Moment bounds for a linear bridge between formally t₂g³ and t₂g⁴ ions

The cluster has eight orbitals and 11 electrons, with model parameters in eV:
- ion A: orbitals xz, yz and xy at ε = −15, with xz raised by 0.5; U = 8, J = 1
- ligand L: orbitals x and y at ε = 0; no interaction
- ion B: orbitals xz, yz and xy at ε = −19, with xz raised by 0.5; U = 8, J = 1
Each atom has Σ εᵢnᵢ + U Σ nᵢ↑nᵢ↓, plus Kanamori's (U − 5J/2)nᵢnⱼ − 2J Sᵢ·Sⱼ + J(c†ᵢ↑c†ᵢ↓cⱼ↓cⱼ↑ + h.c.) for each pair of its orbitals. The hopping −t Σσ (c†ᵢσ cⱼσ + h.c.) has t = 0.6 for A(xz)–L(x), A(yz)–L(y), B(xz)–L(x) and B(yz)–L(y).

E(S) is this finite model's lowest energy with total spin S, measured from −70 eV, the rounded minimum without hopping. Do high-degree operators on single atoms or bilinears between atoms give the better lower bound?

Bounds are rounded outwards (lower ones down, upper ones up). Gaps and percentages come from the printed numbers, and those marked ≤ are rounded up.

Writing n(s) for n electrons with spin s, the interacting atoms have these lowest energies at and near their fillings:
- A: 2(0) at −23; 2(1) at −25; 3(1/2) at −26.618; 3(3/2) at −29.5; 4(0) at −22.732; 4(1) at −24.5
- B: 3(1/2) at −38.618; 3(3/2) at −41.5; 4(0) at −38.732; 4(1) at −40.5; 5(1/2) at −34.5

Without hopping, a lowest state has 3(3/2) on A, 4(0) on L and 4(1) on B, at −29.5 − 40.5. With it, numerical eigenvectors give E(1/2) ≤ −0.2524, E(3/2) ≤ −0.2502 and E(5/2) ≤ −0.2466. For certified lower bounds we minimize ⟨H⟩ over symmetric moments that make ⟨X†Y⟩ positive semidefinite for X and Y in one list for the whole cluster, in a state annihilated by Σnᵢ − 11, by the total Sᶻ − S and S⁺, and by operators that lead to an impossible sector. The list always has 1, c, c† and the bilinears within each atom.

One route adds the bilinears between atoms, which gives the D, Q and G conditions. The other makes each interacting atom's density matrix positive, and adds the spin-½ parts of its cubic operators c†cc and quintic ones c†c†ccc, with adjoints, in which just one orbital, a hopping one, appears an odd number of times. For example, with A's orbitals numbered in order, the commutator of c₁↑ with that atom's energy is −14.5c₁↑ + 8n₁↓c₁↑ + 5n₂↑c₁↑ + 6n₂↓c₁↑ − S⁻₂c₁↓ + c†₁↓c₂↓c₂↑ + 5n₃↑c₁↑ + 6n₃↓c₁↑ − S⁻₃c₁↓ + c†₁↓c₃↓c₃↑. Sets that were too large or didn't converge for S = 1/2 are left out.

constraints | moments for each S | seconds | E(1/2) ≥ | E(3/2) ≥ | E(5/2) ≥ | gap/|E(1/2)|
atomic density matrices | 378, 378, 378 | 2.6 | −0.524 | −0.401 | −0.2681 | 108%
those + cubic | 686, 686, 686 | 6.3 | −0.2772 | −0.2698 | −0.2467 | 9.8%
those + cubic + quintic | 3498, 3498, 3498 | 364 | −0.2734 | −0.2671 | −0.2467 | 8.3%
DQG | 678, 678, 678 | 3.0 | −0.2795 | −0.2710 | −0.2467 | 11%
DQG + atomic density matrices | 798, 798, 798 | 9.6 | −0.2539 | −0.2506 | −0.2467 | 0.59%

For the doublet, which hopping takes down to −0.252 eV, DQG leaves 1.3 times the gap that the atomic route does. The trial states put the quartet 2.2 meV above the doublet, and the table proves at least 1.8 meV. These are some uncertified optimal moments for S = 1/2, each rounded on its own, where a hop is Σσ (c†c + h.c.).

mean of | first row | with cubic | DQG | last row | trial state, symmetrized
electrons in A(xz) | 1.000 | 1.006 | 1.011 | 1.012 | 1.012
electrons in A(yz) | 1.000 | 1.013 | 1.048 | 1.014 | 1.014
electrons in A(xy) | 1.104 | 1.028 | 1.041 | 1.000 | 1.000
electrons in L(x) | 1.948 | 1.974 | 1.980 | 1.980 | 1.980
electrons in L(y) | 1.948 | 1.972 | 1.977 | 1.976 | 1.976
electrons in B(xz) | 1.000 | 1.005 | 1.034 | 1.009 | 1.008
electrons in B(yz) | 1.000 | 1.017 | 1.043 | 1.011 | 1.010
electrons in B(xy) | 2.000 | 1.985 | 1.866 | 1.999 | 2.000
spin squared on A | 3.566 | 3.666 | 3.558 | 3.703 | 3.704
spin squared on B | 2.000 | 1.990 | 2.090 | 1.977 | 1.977
hop A(xz)–L(x) | 0.435 | 0.234 | 0.206 | 0.218 | 0.216
hop A(yz)–L(y) | 0.435 | 0.244 | 0.217 | 0.240 | 0.237
hop L(x)–B(xz) | 0.436 | 0.227 | 0.194 | 0.188 | 0.185
hop L(y)–B(yz) | 0.436 | 0.232 | 0.210 | 0.203 | 0.201
spin product of A and B | −2.373 | −2.435 | −2.438 | −2.454 | −2.455

Scaling every hopping changes the comparison as follows.

S | factor | E(S) ≤ | with cubic | gap | DQG | gap
1/2 | 0.25 | −0.0158 | −0.0170 | 7.6% | −0.0637 | 303%
1/2 | 0.5 | −0.0631 | −0.0684 | 8.4% | −0.1050 | 66%
1/2 | 2 | −1.0049 | −1.130 | 12% | −1.0317 | 2.7%
1/2 | 4 | −3.9614 | −4.633 | 17% | −4.083 | 3.1%
3/2 | 0.25 | −0.01579 | −0.01679 | 6.3% | −0.0563 | 257%
3/2 | 0.5 | −0.0630 | −0.0673 | 6.8% | −0.0976 | 55%
3/2 | 2 | −0.9746 | −1.082 | 11% | −0.9865 | 1.2%
3/2 | 4 | −3.6110 | −4.163 | 15% | −3.6378 | 0.74%
5/2 | 0.25 | −0.015776 | −0.015778 | ≤0.02% | −0.015778 | ≤0.02%
5/2 | 0.5 | −0.062804 | −0.062806 | ≤0.01% | −0.062809 | ≤0.01%
5/2 | 2 | −0.92488 | −0.92549 | 0.066% | −0.92535 | 0.051%
5/2 | 4 | −3.1005 | −3.1113 | 0.35% | −3.1021 | 0.052%